The 2pσ level of NaHe¹²⁺ at R = 0.5 bohr

An electron in ℝ³ has H = −½Δ − 11/r_A − 2/r_B in atomic units, with A and B fixed 0.5 apart. In ξ = (r_A+r_B)/0.5 and η = (r_B−r_A)/0.5, 2pσ has axial angular momentum m = 0, no node in ξ and one node in η. We enclose the 2pσ eigenvalue E.

Bounds are rounded outwards (lower ones down, upper ones up). Gaps and percentages come from the printed numbers, unless stated otherwise.

At R = 0 the level is the 2p state of charge 13, at −169/8. 1sσ and 2pσ never cross, so at large R they end at −121/2 (n = 1 on A) and −121/8 (n = 2 on A), 2pσ with parabolic numbers n₁ = 0, n₂ = 1.

With E = −8p², 2r_Ar_B(H−E) splits into
X = −∂(ξ²−1)∂ + p²(ξ²−1) − 6.5ξ on ξ > 1 and Y = −∂(1−η²)∂ + p²(1−η²) − 4.5η on |η| < 1.
Let α be X's lowest eigenvalue, and β Y's second. Both grow with p, and they cancel at the p of 2pσ. So any p and λ with α ≥ λ ≥ −β prove E ≥ −8p², and the reverse inequalities prove the reverse.

For a lower bound take p = 1.64 and λ = −4.35, and put ν = 6.5/2p = 325/164 and x = 3.28(ξ−1). Expand in Laguerre functions, f = e^(−x/2) Σ cₖLₖ(x). X is the diagonal 6.56(k+1/2) − ν(ν−1) − 6.5, plus D†D with D = x d/dx + x/2 − 161/164. D†D is a sum of squares that link neighbouring k. Dropping the squares that reach k ≥ 2 can only lower X + 4.35. It leaves a diagonal tail ≥ 12.3 and this form, exact in the proof and rounded here:
−0.8155c₀² + 5.745c₁² + (0.9817c₀ + c₁)².
Gaussian elimination, here and below on the exact form, gives the pivots 0.148 (c₀), 0.246 (c₁). Each negative one counts an eigenvalue under λ, and with no negative pivot, α ≥ −4.35.

On series Σ (2l+1)uₗPₗ(η) of Legendre polynomials, Y − 4.35 has the form Σ [(2l+1)(l²+l−8.85)uₗ² + 4.5(l+1)(uₗ−uₗ₊₁)² + 2.6896(l+1)(l+2)(uₗ−uₗ₊₂)²/(2l+3)]. Dropping the squares that reach l ≥ 5 leaves a tail ≥ 21.15 and this symmetric 5×5 band matrix:
l | diagonal | to l+1 | to l+2 | pivot
0 | −2.557 | −4.5 | −1.793 | −2.56
1 | −3.822 | −9 | −3.228 | 4.10
2 | 14.65 | −13.5 | −4.611 | 7.57
3 | 56.78 | −18 | – | 11.0
4 | 123.0 | – | – | 43.4
With one negative pivot, β ≥ 4.35 and E ≥ −8(1.64)² ≥ −21.52.

For an upper bound keep every square, but set the coefficients with k ≥ 2 or l ≥ 5 to zero, which can only raise α and β. At p = 1.625, λ = −4.38 and ν = 2, X + 4.38 gives
−0.87c₀² + 5.63c₁² + (c₀ + c₁)²,
which is about −0.12 at (c₀, c₁) = (5, −1), so α < −4.38. Y − 4.38 gives Σ [(2l+1)(l²+l−8.88)uₗ² + 4.5(l+1)(uₗ−uₗ₊₁)² + 2.640625(l+1)(l+2)(uₗ−uₗ₊₂)²/(2l+3)]:
l | diagonal | to l+1 | to l+2 | pivot
0 | −2.620 | −4.5 | −1.760 | −2.62
1 | −3.971 | −9 | −3.169 | 3.76
2 | 14.39 | −13.5 | −4.527 | 6.07
3 | 62.38 | −18 | – | 3.09
4 | 152.3 | – | – | −179
With 2 negative pivots, β < 4.38 and E < −21.12.

Keeping N Laguerre and L Legendre terms, and tuning p, gives these bounds on E. The spreads are the distances between the two bounds on α, and on β, at the true p.
N | L | α spread | β spread | lower | upper | gap/(−E) | time
0 | 0 | – | – | −156 | none | – | 6 ms
2 | 3 | 1×10⁻⁶ | 1 | −25.5 | −20.3 | 24% | 8 ms
2 | 5 | 1×10⁻⁶ | 0.03 | −21.41 | −21.27 | 0.66% | 8 ms
2 | 7 | 1×10⁻⁶ | 5×10⁻⁵ | −21.27699 | −21.27677 | 0.0010% | 7 ms
2 | 9 | 1×10⁻⁶ | 2×10⁻⁸ | −21.2767830 | −21.2767779 | 2.4×10⁻⁵% | 8 ms
3 | 9 | 2×10⁻⁸ | 2×10⁻⁸ | −21.27677923 | −21.27677908 | 7.0×10⁻⁷% | 7 ms
The first row, with no squares, solves 2p + 3.25/p − 10.5625/p² = 9. With long cuts but one whole group of squares omitted, the bound is −71.9 without 4.5(1−η) (238% too low), −38.4 without p²(1−η²) (80% too low) and −24.4 without D†D (15% too low).

Uncertified, the eigenfunctions of X and Y for 2pσ have ⟨ξ⟩ = 1.409, ⟨ξ²⟩ = 2.139, ⟨η⟩ = −0.148 and ⟨η²⟩ = 0.345. So ⟨1/r_A⟩ = 4(1.409 − 0.148)/(2.139 − 0.345) = 2.81, ⟨1/r_B⟩ = 4(1.409 + 0.148)/(2.139 − 0.345) = 3.47. Their unrounded values give ⟨−½Δ⟩ = 16.6 and, by the virial theorem, dE/dR = 9.4.

Stretching NaHe¹²⁺ in 2pσ, cuts that reach a gap of 0.01% before rounding give:
R | p | N | L | E
0.25 | 0.84 | 3 | 6 | [−22.810, −22.809]
0.5 | 1.6 | 2 | 7 | [−21.277, −21.276]
0.8 | 2.5 | 2 | 8 | [−18.856, −18.855]
1.2 | 3.5 | 2 | 9 | [−17.279, −17.276]
2 | 5.7 | 2 | 11 | [−16.279, −16.277]
4 | 11 | 2 | 15 | [−15.662, −15.660]
At R = 0.25 the level is below both its limits, so neither −169/8 nor −121/8 bounds it from below.